H₄³⁺ as a trapezoid, lowest π state: a two-sided bound from Temple's inequality, with the next level bounded by Sturmians

An electron moves around these fixed nuclei, with positions (x, y, z) in bohr:
  1: charge 1 at (−0.61, 0.7, 0)
  2: charge 1 at (−0.61, −0.7, 0)
  3: charge 1 at (0.61, 1.4, 0)
  4: charge 1 at (0.61, −1.4, 0)
E is the lowest level that is odd in z. In atomic units, without the constant repulsion between the nuclei, H = −∇²/2 + V, where V is the sum over the nuclei of −(charge)/(distance from the nucleus). The lowest such state is χ = z times a positive function, as it has no nodes beyond those that its symmetry forces. Since ∇²χ = 0, ∇²(χf) = χΔf, where Δf = ∇²f + 2∇χ·∇f/χ.
A variational calculation with many Gaussians gives E ≈ −1.2684 (computed). It guides the search, but the proof does not rely on it. The task is to bound E from both sides, without a basis set. Proved bounds are rounded outwards at each step, and the window comes from the printed bounds.

Let E₁ be the next level among states that are odd in z and even in y, as the lowest one is. On these states (H − E)(H − E₁) ≥ 0, as no level lies between. For a trial state with mean ⟨H⟩ < E₁ and variance σ² = ⟨H²⟩ − ⟨H⟩², that gives
  ⟨H⟩ − σ²/(E₁ − ⟨H⟩) ≤ E ≤ ⟨H⟩ (Temple's inequality).
E₁ may be replaced by a proved lower bound that is still above ⟨H⟩, but not by a variational estimate, which is too high. So first bound E₁ from below.

Let T = (k² − ∇²)/2. By the Birman–Schwinger principle, H has as many levels below −k²/2 as −kT⁻¹V has eigenvalues above k. For one nucleus of charge Z, that operator's eigenvalues are Z/n, and its eigenfunctions are the Sturmians of shell n, which are hydrogen-like orbitals that all have the exponent k. Keep the shells n ≤ N on each nucleus, and raise its other eigenvalues to Z/(N + 1). In the inner product ⟨f|T|g⟩, that gives
  −kT⁻¹V ≤ C + F,
where the number C is the sum of Z/(N + 1) over the nuclei, and F is the sum of Z(1/n − 1/(N + 1)) times the projection on each shell that is kept. F has finite rank, so its eigenvalues are those of a small matrix of the Sturmians' overlaps. These are polynomials times exponentials, such as (1 + kR) exp(−kR) for two 1s Sturmians a distance R apart. If C plus F's second largest eigenvalue on these states is at most k, then E₁ ≥ −k²/2. Each step tries one more shell on each group of nuclei, up to N = 3, and keeps the best if it gains enough. Here are the smallest such k, rounded up, as shells are added, where N is listed for the groups of nuclei {1, 2} and {3, 4}:
  N | size of the matrix | C | k | F's two largest eigenvalues | −k²/2, rounded down
  2, 2 | 2 | 1.333 | 1.42 | 0.378, 0.086 | −1.01
  3, 2 | 5 | 1.167 | 1.37 | 0.538, 0.201 | −0.94
  2, 3 | 5 | 1.167 | 1.34 | 0.522, 0.164 | −0.90 (kept)
  3, 3 | 8 | 1.000 | 1.28 | 0.694, 0.272 | −0.82 (kept)
At k = 1.28, the condition was verified in interval arithmetic, which proves E₁ ≥ −0.82.

Terms that are alike share a coefficient, and are written as sums:
  Σ is over all the nuclei
  Σ_A is over nuclei 1 and 2
  Σ_B is over nuclei 3 and 4
  Σ_K is over the pair (1, 2), 1.4 apart
  Σ_L is over the pairs (1, 3) and (2, 4), 1.4 apart
  Σ_M is over the pair (3, 4), 2.8 apart
Inside a sum, a is the electron's distance from the first nucleus and b from the second. So |∇a| = 1 and Δa = 4/a, and c = ∇a·∇b is the cosine of the angle between the directions to the two nuclei. Also r² = x² + y² + z².

Now take ψ = χP, with P a combination of Slater-like functions, so that Hψ = χ(VP − ΔP/2). The variance is the mean square of Hψ/ψ − ⟨H⟩, the deviation of the local energy. The tables of regions show where that is large, but do not steer the search. Each round scans a fixed list of functions, with exponents and constants sized from the variational calculation, skipping any that are nearly combinations of those in use. Of the candidates that do not raise ⟨H⟩ too far, it keeps the one that gives the least σ². The others shown are sampled afterwards, favouring a low σ² or ⟨H⟩ but leaving out near-ties with the one kept. These rounds are only computed, and the last state is then treated rigorously.

Using the computed E, draw an exponent at random near 0.9√(−2E), and round it. Start with equal orbitals on all the nuclei, P = Σ(exp(−1.4a)).
Then ⟨H⟩ ≈ −1.23 and σ² ≈ 0.10. Temple's correction is about 0.10/0.41 ≈ 0.24.

Round 1. The variance comes from these regions:
  region | probability | share of σ² | mean deviation there
  within 0.5 of nucleus 1 or 2 | 1% | 15% | 1.3
  within 0.5 of nucleus 3 or 4 | under 0.5% | 28% | 2.1
  in between | 93% | 57% | −0.02
  over 3 from every nucleus | 6% | under 0.5% | within ±0.005
Some of the candidates have these Laplacians:
  f = x² exp(−2√(10 + r²)), Δf = (2 + 4r²x²/(10 + r²) + 2r²x²/((10 + r²)√(10 + r²)) − 18x²/√(10 + r²)) exp(−2√(10 + r²)).
  f = exp(−2√(3 + r²)), Δf = (4r²/(3 + r²) + 2r²/((3 + r²)√(3 + r²)) − 10/√(3 + r²)) exp(−2√(3 + r²)).
  f = Σ_M(exp(−1.12a − 0.28b) + exp(−0.28a − 1.12b)), Δf = Σ_M((−4.48/a − 1.12/b + 0.0784(17 + 8c)) exp(−1.12a − 0.28b) + (−1.12/a − 4.48/b + 0.0784(17 + 8c)) exp(−0.28a − 1.12b)).
  f = exp(−1.4√(3 + r²)), Δf = (1.96r²/(3 + r²) + 1.4r²/((3 + r²)√(3 + r²)) − 7/√(3 + r²)) exp(−1.4√(3 + r²)).
  f = x² exp(−1.4√(10 + r²))/(10 + r²), Δf = (2/(10 + r²) − 12.6x²/((10 + r²)√(10 + r²)) − 18x²/(10 + r²)² + 1.96r²x²/(10 + r²)² + 7r²x²/((10 + r²)²√(10 + r²)) + 8r²x²/(10 + r²)³) exp(−1.4√(10 + r²)).
With the coefficients that minimize σ² for each of the 90 candidates, the results include:
  function | its coefficient | ⟨H⟩ | σ²
  x² exp(−2√(10 + r²)) | 21 | −1.2266 | 0.0962
  exp(−2√(3 + r²)) | 42 | −1.2607 | 0.0140
  Σ_M(exp(−1.12a − 0.28b) + exp(−0.28a − 1.12b)) | 1.3 | −1.2240 | 0.0889
  exp(−1.4√(3 + r²)) | 14 | −1.2593 | 0.0104
  x² exp(−1.4√(10 + r²))/(10 + r²) | 29 | −1.2257 | 0.0961
Keep exp(−1.4√(3 + r²)). Rounded, P = Σ(exp(−1.4a)) + 14 exp(−1.4√(3 + r²)).
Then ⟨H⟩ ≈ −1.259 and σ² ≈ 0.010. Temple's correction is about 0.010/0.44 ≈ 0.023.

Round 2. The variance comes from these regions:
  region | probability | share of σ² | mean deviation there
  within 0.5 of nucleus 1 or 2 | under 0.5% | 3% | −0.19
  within 0.5 of nucleus 3 or 4 | under 0.5% | 9% | 0.5
  in between | 91% | 80% | −0.01
  over 3 from every nucleus | 9% | 8% | 0.10
Some of the candidates have these Laplacians:
  f = Σ_M(b exp(−1.4a) + a exp(−1.4b)), Δf = Σ_M((4/b − 5.6b/a + 1.96b − 2.8c) exp(−1.4a) + (4/a − 5.6a/b + 1.96a − 2.8c) exp(−1.4b)).
  f = Σ_A(exp(−1.4a)/(5 + a)), Δf = Σ_A((−5.6/(a(5 + a)) + 1.96/(5 + a) − 4/(a(5 + a)²) + 2.8/(5 + a)² + 2/(5 + a)³) exp(−1.4a)).
  f = Σ_L(a exp(−1.4b)), Δf = Σ_L((4/a − 5.6a/b + 1.96a − 2.8c) exp(−1.4b)).
  f = Σ_L(exp(−1.4a)/(2 + b)), Δf = Σ_L((−5.6/(a(2 + b)) + 1.96/(2 + b) − 4/(b(2 + b)²) + 2.8c/(2 + b)² + 2/(2 + b)³) exp(−1.4a)).
  f = Σ_K(exp(−0.7a − 0.7b)/(a + b)), Δf = Σ_K((−2.8/(a(a + b)) − 2.8/(b(a + b)) + 0.98(1 + c)/(a + b) − 4/(a(a + b)²) − 4/(b(a + b)²) + 2.8(1 + c)/(a + b)² + 4(1 + c)/(a + b)³) exp(−0.7a − 0.7b)).
  f = Σ_L((a + b) exp(−0.7a − 0.7b)), Δf = Σ_L((4/a − 2.8(a + b)/a + 4/b − 2.8(a + b)/b − 2.8(1 + c) + 0.98(1 + c)(a + b)) exp(−0.7a − 0.7b)).
With the coefficients that minimize σ² for each of the 89 candidates, the results include:
  function | its coefficient | ⟨H⟩ | σ²
  Σ_M(b exp(−1.4a) + a exp(−1.4b)) | −0.16 | −1.2645 | 0.00628
  Σ_A(exp(−1.4a)/(5 + a)) | 3.5 | −1.2622 | 0.00799
  Σ_L(a exp(−1.4b)) | −0.28 | −1.2654 | 0.00466
  Σ_L(exp(−1.4a)/(2 + b)) | 3.9 | −1.2637 | 0.00625
  exp(−2√(3 + r²)) | 25 | −1.2661 | 0.00556
  Σ_K(exp(−0.7a − 0.7b)/(a + b)) | 1.5 | −1.2615 | 0.00828
  Σ_L((a + b) exp(−0.7a − 0.7b)) | −0.34 | −1.2646 | 0.00737
Keep Σ_L(a exp(−1.4b)). Rounded, P = Σ(exp(−1.4a)) + 11 exp(−1.4√(3 + r²)) − 0.3 Σ_L(a exp(−1.4b)).
Then ⟨H⟩ ≈ −1.265 and σ² ≈ 0.0047. Temple's correction is about 0.0047/0.45 ≈ 0.010.

Round 3. The variance comes from these regions:
  region | probability | share of σ² | mean deviation there
  within 0.5 of nucleus 1 or 2 | 1% | 14% | 0.18
  within 0.5 of nucleus 3 or 4 | under 0.5% | 4% | 0.21
  in between | 92% | 74% | −0.01
  over 3 from every nucleus | 7% | 8% | 0.06
Some of the candidates have these Laplacians:
  f = z² exp(−2√(10 + r²)), Δf = (6 + 4r²z²/(10 + r²) + 2r²z²/((10 + r²)√(10 + r²)) − 18z²/√(10 + r²)) exp(−2√(10 + r²)).
  f = Σ_B(a² exp(−4a)), Δf = Σ_B((10 − 32a + 16a²) exp(−4a)).
  f = z² exp(−1.4√(3 + r²))/(3 + r²), Δf = (6/(3 + r²) − 12.6z²/((3 + r²)√(3 + r²)) − 18z²/(3 + r²)² + 1.96r²z²/(3 + r²)² + 7r²z²/((3 + r²)²√(3 + r²)) + 8r²z²/(3 + r²)³) exp(−1.4√(3 + r²)).
  f = Σ_B(a exp(−4a)), Δf = Σ_B((4/a − 24 + 16a) exp(−4a)).
  f = Σ_L(ab exp(−2a − 2b)), Δf = Σ_L((4a/b + 4b/a − 12a − 12b + 2c + 8ab − 4ac − 4bc + 8abc) exp(−2a − 2b)).
With the coefficients that minimize σ² for each of the 88 candidates, the results include:
  function | its coefficient | ⟨H⟩ | σ²
  Σ_K(exp(−0.7a − 0.7b)/(a + b)) | 0.49 | −1.2655 | 0.00428
  exp(−2√(3 + r²)) | 14 | −1.2676 | 0.00282
  z² exp(−2√(10 + r²)) | −15 | −1.2671 | 0.00315
  Σ_B(a² exp(−4a)) | 0.96 | −1.2656 | 0.00427
  z² exp(−1.4√(3 + r²))/(3 + r²) | −4.1 | −1.2668 | 0.00265
  Σ_B(a exp(−4a)) | no gain (meaning under about 1%)
  Σ_L(ab exp(−2a − 2b)) | 3.9 | −1.2661 | 0.00336
Keep z² exp(−1.4√(3 + r²))/(3 + r²). Rounded, P = Σ(exp(−1.4a)) + 14 exp(−1.4√(3 + r²)) − 0.3 Σ_L(a exp(−1.4b)) − 4z² exp(−1.4√(3 + r²))/(3 + r²).
Then ⟨H⟩ ≈ −1.2667 and σ² ≈ 0.0027. Temple's correction is about 0.0027/0.45 ≈ 0.0060.

Round 4. The variance comes from these regions:
  region | probability | share of σ² | mean deviation there
  within 0.5 of nucleus 1 or 2 | 1% | 10% | 0.09
  within 0.5 of nucleus 3 or 4 | under 0.5% | 2% | 0.07
  in between | 93% | 80% | −0.004
  over 3 from every nucleus | 6% | 8% | 0.04
Some of the candidates have these Laplacians:
  f = Σ_K((a² − b²) exp(−4a) + (b² − a²) exp(−4b)), Δf = Σ_K((−32a + 16b²/a + 16a² − 16b² + 16bc) exp(−4a) + (16a²/b − 32b − 16a² + 16ac + 16b²) exp(−4b)).
  f = Σ_M(ab exp(−0.7a − 0.7b)), Δf = Σ_M((4a/b + 4b/a − 1.4a(3 + c) − 1.4b(3 + c) + 2c + 0.98ab(1 + c)) exp(−0.7a − 0.7b)).
  f = Σ_K(b exp(−1.4a) + a exp(−1.4b)), Δf = Σ_K((4/b − 5.6b/a + 1.96b − 2.8c) exp(−1.4a) + (4/a − 5.6a/b + 1.96a − 2.8c) exp(−1.4b)).
  f = Σ_K(ab exp(−2a − 2b)), Δf = Σ_K((4a/b + 4b/a − 12a − 12b + 2c + 8ab − 4ac − 4bc + 8abc) exp(−2a − 2b)).
  f = Σ_A(exp(−1.4a)), Δf = Σ_A((1.96 − 5.6/a) exp(−1.4a)).
  f = Σ_K((a + b)² exp(−0.7a − 0.7b)), Δf = Σ_K((8(a + b)/a − 2.8(a + b)²/a + 8(a + b)/b − 2.8(a + b)²/b + 4(1 + c) − 5.6(1 + c)(a + b) + 0.98(1 + c)(a + b)²) exp(−0.7a − 0.7b)).
With the coefficients that minimize σ² for each of the 87 candidates, the results include:
  function | its coefficient | ⟨H⟩ | σ²
  Σ_K((a² − b²) exp(−4a) + (b² − a²) exp(−4b)) | 0.082 | −1.2668 | 0.00216
  Σ_M(ab exp(−0.7a − 0.7b)) | −0.065 | −1.2670 | 0.00251
  Σ_K(b exp(−1.4a) + a exp(−1.4b)) | −0.13 | −1.2676 | 0.00177
  Σ_K(ab exp(−2a − 2b)) | 4.5 | −1.2671 | 0.00186
  Σ_A(exp(−1.4a)) | −0.077 | −1.2668 | 0.00261
  Σ_K((a + b)² exp(−0.7a − 0.7b)) | −0.030 | −1.2678 | 0.00199
  Σ_K(exp(−1.4b)/(2 + a) + exp(−1.4a)/(2 + b)) | 0.31 | −1.2668 | 0.00257
Keep Σ_K(b exp(−1.4a) + a exp(−1.4b)). Rounded, P = Σ(exp(−1.4a)) + 13 exp(−1.4√(3 + r²)) − 0.3 Σ_L(a exp(−1.4b)) − 3z² exp(−1.4√(3 + r²))/(3 + r²) − 0.13 Σ_K(b exp(−1.4a) + a exp(−1.4b)).
Then ⟨H⟩ ≈ −1.2675 and σ² ≈ 0.0018. Temple's correction is about 0.0018/0.45 ≈ 0.0040.

Round 5. The variance comes from these regions:
  region | probability | share of σ² | mean deviation there
  within 0.5 of nucleus 1 or 2 | 1% | 7% | 0.04
  within 0.5 of nucleus 3 or 4 | under 0.5% | 11% | 0.22
  in between | 93% | 77% | −0.002
  over 3 from every nucleus | 6% | 5% | 0.018
Some of the candidates have these Laplacians:
  f = Σ_L(exp(−0.7a − 0.7b)/(a + b)), Δf = Σ_L((−2.8/(a(a + b)) − 2.8/(b(a + b)) + 0.98(1 + c)/(a + b) − 4/(a(a + b)²) − 4/(b(a + b)²) + 2.8(1 + c)/(a + b)² + 4(1 + c)/(a + b)³) exp(−0.7a − 0.7b)).
  f = Σ_L(exp(−1.12a − 0.28b)), Δf = Σ_L((−4.48/a − 1.12/b + 0.0784(17 + 8c)) exp(−1.12a − 0.28b)).
  f = x² exp(−1.4√(3 + r²))/(3 + r²), Δf = (2/(3 + r²) − 12.6x²/((3 + r²)√(3 + r²)) − 18x²/(3 + r²)² + 1.96r²x²/(3 + r²)² + 7r²x²/((3 + r²)²√(3 + r²)) + 8r²x²/(3 + r²)³) exp(−1.4√(3 + r²)).
  f = Σ_L(b² exp(−1.4a)), Δf = Σ_L((10 − 5.6b²/a + 1.96b² − 5.6bc) exp(−1.4a)).
  f = y² exp(−1.4√(3 + r²))/(3 + r²), Δf = (2/(3 + r²) − 12.6y²/((3 + r²)√(3 + r²)) − 18y²/(3 + r²)² + 1.96r²y²/(3 + r²)² + 7r²y²/((3 + r²)²√(3 + r²)) + 8r²y²/(3 + r²)³) exp(−1.4√(3 + r²)).
  f = Σ_K(exp(−1.12a − 0.28b) + exp(−0.28a − 1.12b)), Δf = Σ_K((−4.48/a − 1.12/b + 0.0784(17 + 8c)) exp(−1.12a − 0.28b) + (−1.12/a − 4.48/b + 0.0784(17 + 8c)) exp(−0.28a − 1.12b)).
With the coefficients that minimize σ² for each of the 86 candidates, the results include:
  function | its coefficient | ⟨H⟩ | σ²
  Σ_L(exp(−0.7a − 0.7b)/(a + b)) | no gain
  Σ_L(exp(−1.12a − 0.28b)) | 1.2 | −1.26803 | 0.00104
  x² exp(−1.4√(3 + r²))/(3 + r²) | −2.6 | −1.26804 | 0.00131
  Σ_L(b² exp(−1.4a)) | −0.019 | −1.26786 | 0.00155
  y² exp(−1.4√(3 + r²))/(3 + r²) | 4.3 | −1.26806 | 9.76×10⁻⁴
  Σ_K(exp(−1.12a − 0.28b) + exp(−0.28a − 1.12b)) | 0.11 | −1.26760 | 0.00172
Keep y² exp(−1.4√(3 + r²))/(3 + r²). Rounded, P = Σ(exp(−1.4a)) + 13 exp(−1.4√(3 + r²)) − 0.32 Σ_L(a exp(−1.4b)) − 2z² exp(−1.4√(3 + r²))/(3 + r²) − 0.22 Σ_K(b exp(−1.4a) + a exp(−1.4b)) + 4.3y² exp(−1.4√(3 + r²))/(3 + r²).
Then ⟨H⟩ ≈ −1.2680 and σ² ≈ 0.0010. Temple's correction is about 0.0010/0.45 ≈ 0.0022.

Round 6. The variance comes from these regions:
  region | probability | share of σ² | mean deviation there
  within 0.5 of nucleus 1 or 2 | 1% | 5% | −0.06
  within 0.5 of nucleus 3 or 4 | under 0.5% | 16% | 0.19
  in between | 93% | 75% | within ±0.0005
  over 3 from every nucleus | 6% | 4% | 0.004
Some of the candidates have these Laplacians:
  f = Σ_L((b − a) exp(−1.4b)), Δf = Σ_L((−4/a + 4/b − 8.4 + 5.6a/b − 1.96a + 1.96b + 2.8c) exp(−1.4b)).
  f = r² exp(−1.4√(3 + r²)), Δf = (10 + 1.96r⁴/(3 + r²) + 1.4r⁴/((3 + r²)√(3 + r²)) − 12.6r²/√(3 + r²)) exp(−1.4√(3 + r²)).
  f = Σ_L(exp(−1.4a)/(5 + b)), Δf = Σ_L((−5.6/(a(5 + b)) + 1.96/(5 + b) − 4/(b(5 + b)²) + 2.8c/(5 + b)² + 2/(5 + b)³) exp(−1.4a)).
With the coefficients that minimize σ² for each of the 85 candidates, the results include:
  function | its coefficient | ⟨H⟩ | σ²
  Σ_L((b − a) exp(−1.4b)) | 0.15 | −1.26822 | 6.84×10⁻⁴
  r² exp(−1.4√(3 + r²)) | no gain
  Σ_L(exp(−1.4a)/(5 + b)) | 2.6 | −1.26829 | 5.03×10⁻⁴
  x² exp(−2√(10 + r²)) | no gain
  Σ_L(exp(−1.12a − 0.28b)) | 1.0 | −1.26833 | 3.56×10⁻⁴
Keep Σ_L(exp(−1.12a − 0.28b)). Rounded, P = Σ(exp(−1.4a)) + 16 exp(−1.4√(3 + r²)) − 0.27 Σ_L(a exp(−1.4b)) − 2.4z² exp(−1.4√(3 + r²))/(3 + r²) − 0.4 Σ_K(b exp(−1.4a) + a exp(−1.4b)) + 5.5y² exp(−1.4√(3 + r²))/(3 + r²) + Σ_L(exp(−1.12a − 0.28b)).
Then ⟨H⟩ ≈ −1.26833 and σ² ≈ 3.6×10⁻⁴. Temple's correction is about 3.6×10⁻⁴/0.45 ≈ 8.0×10⁻⁴.
One more round still finds a gain, but only six rounds were planned, so stop here.

For the last state kept, integration with interval arithmetic on boxes, with separate bounds at the nuclei and far away, gives −1.268401 ≤ ⟨H⟩ ≤ −1.268262 and σ² ≤ 3.65×10⁻⁴. Temple's correction is at most 3.65×10⁻⁴/0.448 ≤ 8.15×10⁻⁴, which proves −1.269216 ≤ E ≤ −1.268262, a window of 9.5×10⁻⁴.